A spin-1 Coulomb problem with Weyl spin–orbit coupling, in a Zeeman field

In effective atomic units, H = ½p² + 0.2S·p − ½S_z − 1/r, with spin-1 matrices S. Enclose E, the lowest level with J_z = L_z + S_z = 1, in the 3D continuum.

Bounds are rounded outwards (lower ones down, upper ones up), and each ε up to which W ≥ 0 is proved is rounded down. Gaps and percentages come from the printed numbers.

Without the attraction, H₀ has the lowest band ½p² − √((0.2p_x)² + (0.2p_y)² + (0.2p_z − 0.5)²). At its minimum the spin lies along the field, and the energy is E₀ = −0.2²/2 − 0.5 = −0.52.

Absorbing the coupling into a matrix gauge field costs at most (0.04 + 0.04)/2, so the diamagnetic inequality gives E ≥ −0.5 − 0.04 − 0.5 = −1.04. Giving 0.415p² to the attraction puts its lowest level in this sector, n = 1, at −0.5/0.83. Then the band of H₀ − 0.415p² starts at −0.2²/0.34 − 0.5 = −21/34. Together, E ≥ −1.2201. From above, the trial function e^(−λr) with nℓ, m, spin = 1s, 0, +1 has ⟨H⟩ = 0.5λ² − λ − 0.5, and λ = 1 gives E ≤ −1.

To prove E ≥ ε, show that H − ε has no negative eigenvalue. For a share t of the kinetic energy, write H − ε = [t(p² + λ²)/2 − 1/r] + W. The bracket is diagonal in the Sturmians, which are Coulomb functions with the common exponent λ and ⟨1/r⟩ = 1, here times i^ℓ. Its entries are tλn − 1, with n = radial nodes + ℓ + 1, so only the first few are negative. If W ≥ 0, then W ≥ WP(PWP)⁻¹PW for any projector P (Aronszajn), and with P on a few Sturmians that leaves a finite matrix. For one function φ, with w = ⟨s, Wφ⟩ on each Sturmian s, the determinant changes sign, so that one negative eigenvalue is lifted, if ⟨φ, Wφ⟩ + Σw²/(tλn − 1) < 0. Sturmians left out of a table have w = 0.

Take t = 0.84, λ = 1 and ε = −1.048. Then the band of H₀ − 0.42p² starts at −0.2²/0.32 − 0.5 = −0.625. That is at least ε + tλ²/2 = −0.628, so W ≥ 0. For the single Sturmian φ with nℓ, m, spin = 1s, 0, +1,
  Wφ = [0.16/r + 0.548 + 0.2S·p − ½S_z]φ.
The table has each operator's element between s and φ at λ = 1. By scaling, w is their sum with the weights 0.548, 0.2 and −0.5, plus 0.16 for s = φ.
s (nℓ, m, spin) | overlap | S·p | S_z | w | tλn − 1 | w²/(tλn − 1)
1s, 0, +1 | 1 | 0 | 1 | 0.2080 | −0.16 | −0.2704
2s, 0, +1 | −√2/2 | 0 | −√2/2 | −0.03394 | 0.68 | 0.0017
2p, 1, 0 | 0 | −√2/2 | 0 | −0.1414 | 0.68 | 0.02940
2p, 0, +1 | 0 | √2/2 | 0 | 0.1414 | 0.68 | 0.02940
The last column and ⟨φ, Wφ⟩ = 0.2080 add up to −0.0019 < 0. That lifts the bracket's only negative entry, so E ≥ −1.048.

A mixture φ = Σ c·s does better, at t = 0.74, λ = 1.1 and ε = −1.032. Then the band of H₀ − 0.37p² starts at −0.2²/0.52 − 0.5 = −15/26. That covers ε + tλ²/2 = −0.5843. With ⟨X⟩ for ⟨s, Xφ⟩ at λ = 1.1,
  w = ⟨s, Wφ⟩ = 0.286·n·c + 0.427⟨1⟩ + 0.2⟨S·p⟩ − 0.5⟨S_z⟩.
s (nℓ, m, spin) | c | ⟨1⟩ | ⟨S·p⟩ | ⟨S_z⟩ | w | tλn − 1 | w²/(tλn − 1)
1s, 0, +1 | 15 | 14.28 | −2.121 | 14.28 | 2.823 | −0.186 | −42.85
2s, 0, +1 | −1 | −11.46 | 0 | −11.46 | 0.2646 | 0.628 | 0.11
2p, 1, 0 | 1 | 1.8182 | −10.607 | 0 | −0.7730 | 0.628 | 0.9515
2p, 0, +1 | −2 | −3.636 | 10.61 | −3.636 | 1.243 | 0.628 | 2.460
3s, 0, +1 | 0 | 1.1134 | 1.2247 | 1.1134 | 0.1637 | 1.442 | 0.019
3p, 1, 0 | 0 | −0.9091 | 1.000 | 0 | −0.1882 | 1.442 | 0.025
3p, 0, +1 | 0 | 1.818 | −1.000 | 1.818 | −0.3327 | 1.442 | 0.077
3d, 2, −1 | 0 | 0 | −1.414 | 0 | −0.2828 | 1.442 | 0.055
3d, 1, 0 | 0 | 0 | 2.000 | 0 | 0.4000 | 1.442 | 0.11
3d, 0, +1 | 0 | 0 | −1.732 | 0 | −0.3464 | 1.442 | 0.083
Here Σ cw = 38.82 and the last column sums to −38.96. Their total is negative, so E ≥ −1.032.

Now P takes all Sturmians with n ≤ N. The upper bound is Rayleigh–Ritz's in the same shells, with its own λ, and both are checked in interval arithmetic.
N | functions | λ | t | lower | upper | gap/binding | seconds, given λ
1 | 1 | 1 | 0.84 | −1.047 | −1.000 | 0.092 | 0.009
2 | 4 | 1.1 | 0.74 | −1.03083 | −1.02931 | 0.0030 | 0.009
3 | 10 | 1.1 | 0.74 | −1.030235 | −1.030200 | 6.9e-5 | 0.009
5 | 31 | 1.1 | 0.74 | −1.030219271 | −1.030219221 | 9.8e-8 | 0.01
The binding energy obeys 0.510219221 ≤ E₀ − E ≤ 0.510219271, and relative gaps use its lower end. The earlier lower bounds fall short of the best upper one by 1.9% (diamagnetic inequality), 37% (shared kinetic energy), 3.5% (one-function projection) and 0.35% (mixture).

Perturbation theory from −1/2 adds −0.5 at first order, and −0.04 (ℓ = 1) at second order. Its total, −1.04000, is below the best lower bound by 1.9% of the binding energy.

At N = 3 and λ = 1.1, a small t leaves more Sturmians with tλn < 1, and a large t makes W ≥ 0 fail sooner:
t | 1/(tλ) | W ≥ 0 is proved up to ε = | lower
0.07 | 13.0 | −0.5639 | none found
0.2 | 4.55 | −0.6460 | none found
0.4 | 2.27 | −0.7754 | −1.030306
0.74 | 1.23 | −1.0247 | −1.030235
0.86 | 1.06 | −1.1632 | −1.164

The best Ritz function's moments (uncertified), with the first trial's in brackets, are ⟨1/r⟩ ≈ 1.01 (1.00), ⟨r⟩ ≈ 1.48 (1.50), ⟨S·p⟩ ≈ −0.301 (0) and ⟨S_z⟩ ≈ 0.991 (1.00). The weights of ℓ = 0, 1 and 2 are 0.95409, 0.04530 and 6.1e-4.

Other levels, bounded the same way:
sector | level | lower | upper | level − E ≥ | ≤
J_z = 0 | 1 | −0.66955 | −0.66954 | 0.36066 | 0.36068
J_z = 2 | 1 | −0.65122 | −0.65120 | 0.37899 | 0.37902
J_z = −1 | 1 | −0.57990 | −0.57989 | 0.45031 | 0.45033

Varying a factor on the coupling:
factor | E₀ | binding at least | at most
0.3 | −0.5018 | 0.50093 | 0.50094
0.7 | −0.5098 | 0.50504 | 0.50505
1 | −0.52 | 0.51021 | 0.51022
1.4 | −0.5392 | 0.51973 | 0.51974